A contact force in a cubic potential

(a) A particle on the line has H = −d²/dx² + (1/2)δ(x) + V with V = 9|x|³ (ħ²/2m = 1). Enclose its lowest energy E₀.
(b) As in (a), with H = −d²/dx² + 2δ(x) + V.
(c) As in (a), with H = −d²/dx² + 3δ(x) + V.

Bounds are rounded outwards (lower ones down, upper ones up). Gaps and percentages come from the rounded numbers as printed.

(a) The ground state is even, so work on x > 0. The energy is ∫(ψ′² + Vψ²) + (1/4)ψ(0)². Completing the square with any W gives ∫((ψ′ + Wψ)² + Uψ²), with U = V + W′ − W², plus a boundary term. The boundary term is (W(0) + 1/4)ψ(0)², so W(0) = −1/4 gives E₀ ≥ inf U.

With W = ax − 1/4, inf U is largest near a = 2.80. For W = 8x/3 − 1/4, U = 9x³ + 8/3 − (64x²/9 − 4x/3 + 1/16), and
  U − 77/30 = 9x³ − 64x²/9 + 4x/3 + 3/80 = 9x(x − 2/5)² + (4/45)(x − 3/5)² + 11/2000 ≥ 0
so E₀ ≥ 77/30 > 2.56.

Upper bound. In this form of the energy a trial state needs no condition at 0. Take ψ = (1 + 4x)φ with φ = e^(−3x), so that ψ′/φ = 1 − 12x. Averaging over the normalized φ², ⟨xⁿ⁺¹⟩/⟨xⁿ⟩ = (n + 1)/6, so ⟨x⟩ = 1/6, ⟨x²⟩ = 1/18, ⟨x³⟩ = 1/36, ⟨x⁴⟩ = 1/54 and ⟨x⁵⟩ = 5/324. Then
  norm = ⟨16x² + 8x + 1⟩ = 8/9 + 4/3 + 1 = 29/9
  kinetic = ⟨144x² − 24x + 1⟩ = 8 − 4 + 1 = 5
  potential = ⟨144x⁵ + 72x⁴ + 9x³⟩ = 20/9 + 4/3 + 1/4 = 137/36
Also ψ(0)²/∫φ² = 6, so E₀ ≤ (5 + 137/36 + 3/2)/(29/9) = 371/116 < 3.20.

Take ψ = (1 + 9x/2 + 15x²)φ with φ = e^(−9x/2), so that ψ′/φ = 39x/4 − 135x²/2. Averaging over the normalized φ², ⟨xⁿ⁺¹⟩/⟨xⁿ⟩ = (n + 1)/9, so ⟨x⟩ = 1/9, ⟨x²⟩ = 2/81, ⟨x³⟩ = 2/243, ⟨x⁴⟩ = 8/2187, ⟨x⁵⟩ = 40/19683, ⟨x⁶⟩ = 80/59049 and ⟨x⁷⟩ = 560/531441. Then
  norm = ⟨225x⁴ + 135x³ + 201x²/4 + 9x + 1⟩ = 200/243 + 10/9 + 67/54 + 1 + 1 = 2515/486
  kinetic = ⟨18225x⁴/4 − 5265x³/4 + 1521x²/16⟩ = 50/3 − 65/6 + 169/72 = 589/72
  potential = ⟨2025x⁷ + 1215x⁶ + 1809x⁵/4 + 81x⁴ + 9x³⟩ = 14000/6561 + 400/243 + 670/729 + 8/27 + 2/27 = 33260/6561
Also ψ(0)²/∫φ² = 9, so E₀ ≤ (589/72 + 33260/6561 + 9/4)/(2515/486) < 3.00.

So 2.56 ≤ E₀ ≤ 3.00, a gap of 15% of the zero-point energy. Numerically (uncertified) E₀ ≈ 2.905. On the same scale the lower bound misses it by 12%, and the upper bounds 3.20 and 3.00 by 10% and 3.3%.

(b) The energy is ∫(ψ′² + Vψ²) + ψ(0)². The boundary term is (W(0) + 1)ψ(0)², so W(0) = −1 gives E₀ ≥ inf U.

With W = ax − 1, inf U is largest near a = 4.16. For W = 41x/10 − 1, U = 9x³ + 41/10 − (1681x²/100 − 41x/5 + 1), and
  U − 31/10 = 9x³ − 1681x²/100 + 41x/5 = 9x(x − 19/20)² + 29x²/100 + 31x/400 ≥ 0
so E₀ ≥ 31/10 = 3.1.

With W = ax/(x + 2) − 1, inf U is largest near a = 8.94. For W = 26x/(3(x + 2)) − 1, U = 9x³ + 52/(3(x + 2)²) − (23x − 6)²/(9(x + 2)²), and
  (x + 2)²(U − 10/3) = 9x⁵ + 36x⁴ + 36x³ − 559x²/9 + 52x/3 = x(x − 1/2)²(9x² + 45x + 187/4) + 32x(x − 5/12)² + x²/18 + 13x/144 ≥ 0
so E₀ ≥ 10/3 > 3.33.

Upper bound. Take ψ = (1 + 5x)φ with φ = e^(−3x), so that ψ′/φ = 2 − 15x. Averaging over the normalized φ², ⟨xⁿ⁺¹⟩/⟨xⁿ⟩ = (n + 1)/6, so ⟨x⟩ = 1/6, ⟨x²⟩ = 1/18, ⟨x³⟩ = 1/36, ⟨x⁴⟩ = 1/54 and ⟨x⁵⟩ = 5/324. Then
  norm = ⟨25x² + 10x + 1⟩ = 25/18 + 5/3 + 1 = 73/18
  kinetic = ⟨225x² − 60x + 4⟩ = 25/2 − 10 + 4 = 13/2
  potential = ⟨225x⁵ + 90x⁴ + 9x³⟩ = 125/36 + 5/3 + 1/4 = 97/18
Also ψ(0)²/∫φ² = 6, so E₀ ≤ (13/2 + 97/18 + 6)/(73/18) = 322/73 < 4.42.

So 3.33 ≤ E₀ ≤ 4.42, a gap of 27% of the zero-point energy. Numerically (uncertified) E₀ ≈ 3.966. On the same scale the lower bounds 3.10 and 3.33 miss it by 22% and 16%, and the upper by 11%.

(c) The energy is ∫(ψ′² + Vψ²) + (3/2)ψ(0)². The boundary term is (W(0) + 3/2)ψ(0)², so W(0) = −3/2 gives E₀ ≥ inf U.

With W = ax − 3/2, inf U is largest near a = 4.76. For W = 9x/2 − 3/2, U = 9x³ + 9/2 − (81x²/4 − 27x/2 + 9/4), and
  U − 9/4 = 9x³ − 81x²/4 + 27x/2 = 9x(x − 9/8)² + 135x/64 ≥ 0
so E₀ ≥ 9/4 = 2.25.

With W = ax/(x + 2) − 3/2, inf U is largest near a = 12.0. For W = 12x/(x + 2) − 3/2, U = 9x³ + 24/(x + 2)² − 9(7x − 2)²/(4(x + 2)²), and
  (x + 2)²(U − 15/4) = 9x⁵ + 36x⁴ + 36x³ − 114x² + 48x = x²(x − 2/3)²(9x + 48) + 96x(x − 203/288)² + 263x/864 ≥ 0
so E₀ ≥ 15/4 = 3.75.

Upper bound. Take ψ = (1 + 6x)φ with φ = e^(−3x), so that ψ′/φ = 3 − 18x. Averaging over the normalized φ², ⟨xⁿ⁺¹⟩/⟨xⁿ⟩ = (n + 1)/6, so ⟨x⟩ = 1/6, ⟨x²⟩ = 1/18, ⟨x³⟩ = 1/36, ⟨x⁴⟩ = 1/54 and ⟨x⁵⟩ = 5/324. Then
  norm = ⟨36x² + 12x + 1⟩ = 2 + 2 + 1 = 5
  kinetic = ⟨324x² − 108x + 9⟩ = 18 − 18 + 9 = 9
  potential = ⟨324x⁵ + 108x⁴ + 9x³⟩ = 5 + 2 + 1/4 = 29/4
Also ψ(0)²/∫φ² = 6, so E₀ ≤ (9 + 29/4 + 9)/5 = 101/20 = 5.05.

Take ψ = (1 + 5x + 20x²)φ with φ = e^(−4x), so that ψ′/φ = −80x² + 20x + 1. Averaging over the normalized φ², ⟨xⁿ⁺¹⟩/⟨xⁿ⟩ = (n + 1)/8, so ⟨x⟩ = 1/8, ⟨x²⟩ = 1/32, ⟨x³⟩ = 3/256, ⟨x⁴⟩ = 3/512, ⟨x⁵⟩ = 15/4096, ⟨x⁶⟩ = 45/16384 and ⟨x⁷⟩ = 315/131072. Then
  norm = ⟨400x⁴ + 200x³ + 65x² + 10x + 1⟩ = 75/32 + 75/32 + 65/32 + 5/4 + 1 = 287/32
  kinetic = ⟨6400x⁴ − 3200x³ + 240x² + 40x + 1⟩ = 75/2 − 75/2 + 15/2 + 5 + 1 = 27/2
  potential = ⟨3600x⁷ + 1800x⁶ + 585x⁵ + 90x⁴ + 9x³⟩ = 70875/8192 + 10125/2048 + 8775/4096 + 135/256 + 27/256 = 134109/8192
Also ψ(0)²/∫φ² = 8, so E₀ ≤ (27/2 + 134109/8192 + 12)/(287/32) < 4.67.

So 3.75 ≤ E₀ ≤ 4.67, a gap of 20% of the zero-point energy. Numerically (uncertified) E₀ ≈ 4.501. On the same scale the lower bounds 2.25 and 3.75 miss it by 50% and 17%, and the upper bounds 5.05 and 4.67 by 12% and 3.8%.